A lower bound worked in full for propynal (HCCCHO) with C3–O at 1.4 Å, (4e, 4o)

The model geometry is planar Cs, with these bond lengths in Å: C1–C2 1.20; C2–C3 1.43; C3–O 1.19; C1–H1 1.05; C3–H2 1.12. Angles: C2–C1–H1 180°, C1–C2–C3 180°, O–C3–C2 126°, H2–C3–C2 112°. From there C3–O is set to 1.4 Å, the pieces moving rigidly. H is the Coulomb Hamiltonian of 4 electrons in the 4 natural orbitals of a ¹A′ CASSCF/def2-SVP solution, with 12 inner orbitals (11 a′, 1 a″) kept full.

Orbitals (Cs labels; main atomic weights):
1 (a′): σ(C3–O); O 2p 62%, C3 2p 27%
2 (a″): π(C3–O); O 2p 62%, C3 2p 36%
3 (a″): π*(C3–O); C3 2p 56%, O 2p 37%
4 (a′): σ*(C3–O); C3 2p 32%, O 2p 31%, C3 2s 22%

With E_pq = Σ_σ a†_pσ a_qσ, and leaving out the constant energy of the nuclei and inner orbitals, H = Σ h_pq E_pq + ½ Σ (pq|rs)(E_pq E_rs − δ_qr E_ps). The integrals below, rounded to whole millihartrees (mEh), define this finite model, whose lower bounds say nothing about the continuum. Those not related to them by permutation symmetry are zero.
h₁₁ = −2553, h₂₂ = −2083, h₃₃ = −1770, h₄₄ = −1715, h₁₄ = −221, h₂₃ = 318
(11|11) = 718, (22|22) = 534, (33|33) = 541, (44|44) = 754, (11|22) = 557, (11|33) = 543, (11|44) = 713, (22|33) = 521, (22|44) = 570, (33|44) = 578
(12|12) = 38, (13|13) = 20, (14|14) = 202, (23|23) = 188, (24|24) = 31, (34|34) = 43
(11|14) = 75, (11|23) = −97, (12|13) = 1, (12|24) = 1, (12|34) = −36, (13|24) = −23, (13|34) = −5, (14|22) = 74, (14|23) = −156, (14|33) = 40, (14|44) = 64, (22|23) = −112, (23|33) = −67, (23|44) = −82, (24|34) = 2

Enclose its lowest singlet energy E by a trial state and a certificate short enough to check.

Energy bounds are rounded outwards (lower ones down, upper ones up), and floors on eigenvalues and the certificate's constant are rounded down. Gaps come from the printed energies.

The determinant Φ with occupations |2200⟩ has E₀ = 2h₁₁ + 2h₂₂ + (11|11) + (22|22) + 4(11|22) − 2(12|12) = −5868. These orthogonal functions have its spin:
E₃₂²Φ/2, with coupling to Φ (23|23) = 188, lies −2h₂₂ + 2h₃₃ − (22|22) + (33|33) − 4(11|22) + 4(11|33) + 2(12|12) − 2(13|13) = 613 above it
E₃₂E₄₁Φ, with squared norm 4 and coupling to Φ −2(13|24) + 4(14|23) = −578
E₄₁²Φ/2, with coupling to Φ (14|14) = 202
E₃₁²E₄₂²Φ/4, with coupling to Φ 0
On Φ and these, H − E₀ has the lower triangle [0; 188, 613; −578, −552, 6212; 202, 0, −552, 1778; 0, 202, −578, 188, 2419]. The coefficients 1, −0.23, 0.06, −0.09, 0.04 give E ≤ −5868 − 105.7849/1.077 ≤ −5966.22. Full CI, which is numerically exact, gives E ≤ −5970.691, so the correlation energy E₀ − E is 102.691 mEh.

On 4 electrons, H is a sum over pairs of K = (h + h′)/3 + v, where h and h′ act on the pair's two electrons and v is their repulsion. A singlet has on average 3 singlet and 3 triplet pairs. Each costs at least K's lowest eigenvalue for its spin (the D condition). The normalized pair 11 has 2×(−2553)/3 + 718 = −984.0, and 12 has (−2553 − 2083)/3 + 557 ± 38. Here are K's blocks, as rounded lower triangles, each with a floor on its eigenvalues that was proved by exact elimination.
Singlet 11, 14, 22, 23, 33, 44: [−984.0; 1.9, −507.7; 38.0, 1.4, −854.7; 1.4, −59.0, −8.5, −575.3; 20.0, −7.1, 188.0, 55.2, −639.0; 202.0, −13.7, 31.0, 2.8, 43.0, −389.3] ≥ −1051.8
Singlet 12, 13, 24, 34: [−950.3; 10.0, −878.0; 1.3, −192.0, −665.0; −179.0, −38.7, 26.0, −540.7] ≥ −1017.9
Triplet 12, 13, 24, 34: [−1026.3; 8.0, −918.0; 0.7, 120.0, −727.0; 133.0, 28.7, 22.0, −626.7] ≥ −1066.7
Triplet 14, 23: [−911.7; −13.0, −951.3] ≥ −955.3
So E ≥ −3×1051.8 − 3×1066.7 = −6355.5, a gap of 375% of the correlation energy.

Holes give the Q condition. The full shell has the Fock elements F₁₁ = −2553 + 718 + 2×557 − 38 + 2×543 − 20 + 2×713 − 202 = 1531, F₂₂ = −2083 + 534 + 2×557 − 38 + 2×521 − 188 + 2×570 − 31 = 1490, F₃₃ = −1770 + 541 + 2×543 − 20 + 2×521 − 188 + 2×578 − 43 = 1804, F₄₄ = −1715 + 754 + 2×713 − 202 + 2×570 − 31 + 2×578 − 43 = 2485, F₁₄ = 150 and F₂₃ = −222, and the energy tr(h + F) = −811. Its 4 holes have −F for h and the same repulsion, and form 3 singlet and 3 triplet pairs.
Singlet 11, 14, 22, 23, 33, 44: [−302.7; 35.4, −423.7; 38.0, 1.4, −459.3; 1.4, −59.0, −53.7, −389.0; 20.0, −7.1, 188.0, 9.9, −661.7; 202.0, 19.8, 31.0, 2.8, 43.0, −902.7] ≥ −968.7
Singlet 12, 13, 24, 34: [−412.0; −22.0, −548.7; 25.0, −192.0, −724.0; −179.0, −15.0, −6.0, −808.7] ≥ −880.9
Triplet 12, 13, 24, 34: [−488.0; −24.0, −588.7; −23.0, 120.0, −786.0; 133.0, 5.0, −10.0, −894.7] ≥ −935.2
Triplet 14, 23: [−827.7; −13.0, −765.0] ≥ −830.3
So E ≥ −811 − 3×968.7 − 3×935.2 = −6522.7, a gap of 538%.

Subtracting squares first does better. Let γ_pq = ⟨E_pq⟩ and Γ_pq,rs = Σ_στ ⟨a†_pσ a†_qτ a_sτ a_rσ⟩ = Γ_qp,sr = Γ_rs,pq in a real state, so that ⟨H⟩ = Σ h_pq γ_pq + ½ Σ (pr|qs) Γ_pq,rs. ‖B‖² is ⟨B†B⟩ summed over any spin components, P†_pq = a†_p↑a†_q↓ + a†_q↑a†_p↓ (one term if p = q), and T†_pq creates a normalized triplet pair.
s₁ = ‖E₂₃ − 0.75E₁₄ + 0.33E₃₂ − 0.21E₄₁‖² = 0.0441γ₁₁ + 0.1089γ₂₂ + γ₃₃ + 0.5625γ₄₄ + 0.6066Γ₁₄,₄₁ + 1.1089Γ₂₃,₃₂ + 0.315Γ₁₁,₄₄ − 0.915Γ₁₂,₄₃ − 1.6386Γ₁₃,₄₂ + 0.66Γ₂₂,₃₃
s₂ = ‖T†₁₄‖² = 3 − 1.5γ₁₁ − 1.5γ₄₄ + 0.5Γ₁₄,₁₄ − 0.5Γ₁₄,₄₁
s₃ = ‖P†₁₁ + 0.35P†₂₂ + 0.14P†₄₄ + 0.1P†₃₃‖² = 1.1521 − γ₁₁ − 0.1225γ₂₂ − 0.01γ₃₃ − 0.0196γ₄₄ + 0.5Γ₁₁,₁₁ + 0.06125Γ₂₂,₂₂ + 0.005Γ₃₃,₃₃ + 0.0098Γ₄₄,₄₄ + 0.35Γ₁₁,₂₂ + 0.1Γ₁₁,₃₃ + 0.14Γ₁₁,₄₄ + 0.035Γ₂₂,₃₃ + 0.049Γ₂₂,₄₄ + 0.014Γ₃₃,₄₄
s₄ = ‖E₁₂ − 0.38E₄₃‖² = γ₂₂ + 0.1444γ₃₃ + Γ₁₂,₂₁ + 0.1444Γ₃₄,₄₃ − 0.76Γ₁₃,₂₄
s₅ = ‖E₁₄ − 0.14E₃₂ + 0.12E₄₁ − 0.1E₃₃‖² = 0.0144γ₁₁ + 0.0196γ₂₂ + 0.01γ₃₃ + γ₄₄ + 0.028γ₂₃ + 1.0144Γ₁₄,₄₁ + 0.0196Γ₂₃,₃₂ + 0.01Γ₃₃,₃₃ + 0.24Γ₁₁,₄₄ − 0.28Γ₁₂,₄₃ − 0.0336Γ₁₃,₄₂ − 0.224Γ₁₃,₄₃ + 0.028Γ₂₃,₃₃
s₆ = ‖P†₂₃ − 0.82P†₂₂‖² = 2.6724 − 1.6724γ₂₂ − γ₃₃ + 1.64γ₂₃ + 0.3362Γ₂₂,₂₂ + Γ₂₃,₂₃ + Γ₂₃,₃₂ − 1.64Γ₂₂,₂₃
s₇ = ‖P†₂₂ − 0.37P†₁₁ + 0.24P†₃₃ − 0.01P†₄₄‖² = 1.1946 − 0.1369γ₁₁ − γ₂₂ − 0.0576γ₃₃ − 0.0001γ₄₄ + 0.06845Γ₁₁,₁₁ + 0.5Γ₂₂,₂₂ + 0.0288Γ₃₃,₃₃ + 0.00005Γ₄₄,₄₄ − 0.37Γ₁₁,₂₂ − 0.0888Γ₁₁,₃₃ + 0.0037Γ₁₁,₄₄ + 0.24Γ₂₂,₃₃ − 0.01Γ₂₂,₄₄ − 0.0024Γ₃₃,₄₄
s₈ = ‖E₁₃ − 0.6E₂₄‖² = γ₃₃ + 0.36γ₄₄ + Γ₁₃,₃₁ + 0.36Γ₂₄,₄₂ − 1.2Γ₁₄,₃₂

In ⟨H⟩ − 202s₁ − 90.4s₂ − 160s₃ − 99.4s₄ − 284s₅ − 24.9s₆ − 60s₇ − 84.8s₈, these coefficients change:
constant: −3×90.4 − 1.1521×160 − 2.6724×24.9 − 1.1946×60 ≥ −593.76
γ₁₁: −2553 − 0.0441×202 + 1.5×90.4 + 160 − 0.0144×284 + 0.1369×60 ≈ −2262.18
γ₂₂: −2083 − 0.1089×202 + 0.1225×160 − 99.4 − 0.0196×284 + 1.6724×24.9 + 60 ≈ −2088.72
γ₃₃: −1770 − 202 + 0.01×160 − 0.1444×99.4 − 0.01×284 + 24.9 + 0.0576×60 − 84.8 ≈ −2044.04
γ₄₄: −1715 − 0.5625×202 + 1.5×90.4 + 0.0196×160 − 284 + 0.0001×60 − 0.36×84.8 ≈ −2004.41
γ₂₃: 636 − 0.028×284 − 1.64×24.9 ≈ 587.21
Γ₁₁,₁₁: 359 − 0.5×160 − 0.06845×60 ≈ 274.89
Γ₁₂,₂₁: 38 − 99.4 = −61.4
Γ₁₃,₃₁: 20 − 84.8 = −64.8
Γ₁₄,₁₄: 713 − 0.5×90.4 = 667.8
Γ₁₄,₄₁: 202 − 0.6066×202 + 0.5×90.4 − 1.0144×284 ≈ −163.42
Γ₂₂,₂₂: 267 − 0.06125×160 − 0.3362×24.9 − 0.5×60 ≈ 218.83
Γ₂₃,₂₃: 521 − 24.9 = 496.1
Γ₂₃,₃₂: 188 − 1.1089×202 − 0.0196×284 − 24.9 ≈ −66.46
Γ₂₄,₄₂: 31 − 0.36×84.8 ≈ 0.47
Γ₃₃,₃₃: 270.5 − 0.005×160 − 0.01×284 − 0.0288×60 ≈ 265.13
Γ₃₄,₄₃: 43 − 0.1444×99.4 ≈ 28.65
Γ₄₄,₄₄: 377 − 0.0098×160 − 0.00005×60 ≈ 375.43
Γ₁₁,₂₂: 38 − 0.35×160 + 0.37×60 = 4.2
Γ₁₁,₃₃: 20 − 0.1×160 + 0.0888×60 ≈ 9.33
Γ₁₁,₄₄: 202 − 0.315×202 − 0.14×160 − 0.24×284 − 0.0037×60 ≈ 47.59
Γ₁₂,₄₃: −312 + 0.915×202 + 0.28×284 = −47.65
Γ₁₃,₂₄: −72 + 0.76×99.4 ≈ 3.54
Γ₁₃,₄₂: −312 + 1.6386×202 + 0.0336×284 ≈ 28.54
Γ₁₃,₄₃: 80 + 0.224×284 ≈ 143.62
Γ₁₄,₃₂: −46 + 1.2×84.8 = 55.76
Γ₂₂,₂₃: −224 + 1.64×24.9 ≈ −183.16
Γ₂₂,₃₃: 188 − 0.66×202 − 0.035×160 − 0.24×60 = 34.68
Γ₂₂,₄₄: 31 − 0.049×160 + 0.01×60 = 23.76
Γ₂₃,₃₃: −134 − 0.028×284 ≈ −141.95
Γ₃₃,₄₄: 43 − 0.014×160 + 0.0024×60 ≈ 40.9
Sharing each, unrounded, among its equal moments gives new integrals, and a new K.
Singlet 11, 14, 22, 23, 33, 44: [−958.34; 1.89, −917.82; 4.20, 1.41, −954.82; 1.41, −8.12, 8.89, −947.95; 9.33, −7.07, 34.68, 38.03, −832.43; 47.59, −13.67, 23.76, 2.83, 40.90, −585.42] ≥ −964.86
Singlet 12, 13, 24, 34: [−954.70; 1.87, −957.21; 1.33, 16.04, −793.91; −46.83, −6.86, 17.87, −742.84] ≥ −964.74
Triplet 12, 13, 24, 34: [−831.90; −0.13, −827.61; 0.67, −12.50, −794.85; 0.83, −3.14, 13.87, −800.13] ≥ −831.98
Triplet 14, 23: [−590.98; −63.88, −815.02] ≥ −831.96
So E ≥ −593.76 − 3×964.86 − 3×831.98 = −5984.28, a gap of 13%, and with the short trial state −5984.28 ≤ E ≤ −5966.22.

What each square buys, with the weights optimized afresh each time:
square | E ≥ with those up to it | E ≥ with all but it
s₁ | −6208 | −6169.8
s₂ | −6101.8 | −6051.6
s₃ | −6084.1 | −6063.9
s₄ | −6043.7 | −6057.5
s₅ | −6025.0 | −6026.6
s₆ | −6011.6 | −6006.0
s₇ | −5999.8 | −6011.6
s₈ | −5983.6 | −5999.8

A semidefinite program over all squares of aa, a†a† and a†a (DQG) certifies −5974.25 (a gap of 3.5%, in 0.02 s). Adding T1 and T2′, the sums of two squares of cubic operators whose three-electron terms cancel, gives −5970.989 (a gap of 0.29%, in 0.06 s).